The monomer–dimer gas on a three-dimensional net with coordination 3, 6 and 7

The infinite net has sites A, B and C in each cell (r₁,r₂,r₃). The bonds are A–A(0,0,1), A–B, A–B(−1,0,0), A–B(0,−1,0), A–C(0,0,−1), B–B(0,0,1), B–C, B–C(1,0,0) and their translates, where a bare letter means cell 0. Dimers cover bonds, no two sharing a site, with activity z = 1. Bound the pressure p = lim (ln Z)/N per site.

Bounds are rounded outwards (lower ones down, upper ones up). Gaps and percentages come from the printed numbers.

By Heilmann–Lieb the matching polynomial's roots are real, with squares x ≤ 4(7 − 1) = 24. So p is the mean of g(x) = ½ ln(1 + x), whose derivatives alternate in sign. By Godsil, ⟨xᵏ⟩ counts closed walks of length 2k on the tree of self-avoiding paths.

From A, the paths of 1, 2, … steps number 6, 30, 140, 622, 2848, and the closed walks of 2, 4, … steps 6, 6² + 2×5 + 3×6 + 2 = 66, 6³ + 2×6×30 + 2×5² + 3×6² + 2² + 140 = 878, then 12808 and 197244.
From B, the paths of 1, 2, … steps number 7, 31, 144, 666, 2990, and the closed walks of 2, 4, … steps 7, 7² + 3×5 + 2×6 + 2×2 = 80, 7³ + 2×7×31 + 3×5² + 2×6² + 2×2² + 144 = 1076, then 15740 and 242394.
From C, the paths of 1, 2, … steps number 3, 17, 86, 384, 1782, and the closed walks of 2, 4, … steps 3, 3² + 5 + 2×6 = 26, 3³ + 2×3×17 + 5² + 2×6² + 86 = 312, then 4304 and 63998.
With eight rings of 4 bonds per cell, the mean first departs from that on the tree of all non-reversing paths at k = 4: 10972 − 8×8/3 = 32852/3.

For k = 0, 1, …, the moments mₖ = ⟨xᵏ⟩ begin 1, 16/3, 172/3, 2266/3, 32852/3, 503636/3, 8009734/3, 43582052. The means of (24 − x)xᵏ begin 56/3, 212/3, 1862/3, 21532/3, 284812/3, 4077530/3.

A Gauss, Radau or Lobatto rule replaces the spectrum by a few weighted nodes with the same moments up to order K, fixing none, one or both ends of x's range as nodes. The others are the roots of a polynomial that is orthogonal under the weight which vanishes at those ends. The rule integrates a Hermite interpolant of g, whose remainder has one sign, so rules with a node at 0 give lower bounds and the others upper bounds.
K = 1: Lobatto gives (7/9) g(0) + (2/9) g(24), so p ≥ 0.357.
   Gauss gives g(16/3), so p ≤ 0.923.
K = 2: Radau gives (65/129) g(0) + (64/129) g(43/4), so p ≥ 0.611.
   Radau gives (784/849) g(53/14) + (65/849) g(24) ≈ 0.7229 + 0.1232, so p ≤ 0.847.
K = 3: Lobatto gives (412/931) g(0) + 0.5287 g(931/106) + (139/4839) g(24) ≈ 0 + 0.603 + 0.046, so p ≥ 0.649.
   Gauss, from the roots of 130x² − 2023x + 3336, gives 0.7072 g(1.875) + 0.2928 g(13.69) ≈ 0.3734 + 0.3934, so p ≤ 0.767.
K = 4: Radau, from the roots of 1668x² − 33970x + 128947, gives 0.3366 g(0) + 0.47009 g(5.0463) + 0.1933 g(15.32) ≈ 0 + 0.4230 + 0.2699, so p ≥ 0.692.
   Radau, from the roots of 14832x² − 202762x + 274435, gives 0.65363 g(1.5232) + 0.33539 g(12.147) + 0.01098 g(24) ≈ 0.3025 + 0.4320 + 0.0177, so p ≤ 0.753.
K = 5: Lobatto, from the roots of 54887x² − 1014378x + 3334646, gives 0.307761 g(0) + 0.457452 g(4.2773) + 0.230524 g(14.204) + 0.00426348 g(24) ≈ 0 + 0.380 + 0.314 + 0.007, so p ≥ 0.701.
   Gauss, from the roots of 130217x³ − 3286230x² + 19936798x − 16276310, gives 0.5370 g(0.9636) + 0.3273 g(7.944) + 0.1357 g(16.33) ≈ 0.181 + 0.359 + 0.194, so p ≤ 0.734.

Gaps are relative to the last row's midpoint, p ≈ 0.720, and K = 9 is skipped.
K | p ≥ | p ≤ | gap/p
6 | 0.711 | 0.730 | 2.6%
7 | 0.7142 | 0.7241 | 1.4%
8 | 0.7173 | 0.7230 | 0.79%
10 | 0.7190 | 0.7209 | 0.26%
11 | 0.7192 | 0.7204 | 0.17%
These rules and 11 exact moments took 3 s. The Mayer series begins 8/3 − 43/3 + 1133/9 − 8213/6 ≈ −1255, with growing terms. At K = 8, knowing only x ≤ 48 gives p ≤ 0.7236, and having no ceiling p ≤ 0.7241, which multiply the gap by 1.1 and 1.2.

The covered share of the sites is ρ = ⟨zx/(1 + zx)⟩. Its derivatives in x alternate too, and the rules without the top node are Padé approximants. These are the first few.
ρ ≤ 16z/(3 + 16z) ≤ 0.8422
ρ ≥ 64z/(12 + 129z) ≥ 0.4539
ρ ≤ (2080z + 10008z²)/(390 + 6069z + 10008z²) ≤ 0.7341
ρ ≥ (26688z + 256624z²)/(5004 + 101910z + 386841z²) ≥ 0.5737
ρ ≤ (2083472z + 30182356z² + 48828930z³)/(390651 + 9858690z + 59810394z² + 48828930z³) ≤ 0.6822
K = 11 gives 0.6403 ≤ ρ ≤ 0.6464. The Bethe approximation, which ignores rings, gives p ≈ 0.7190, and that lies 0.028% of p below the lower bound.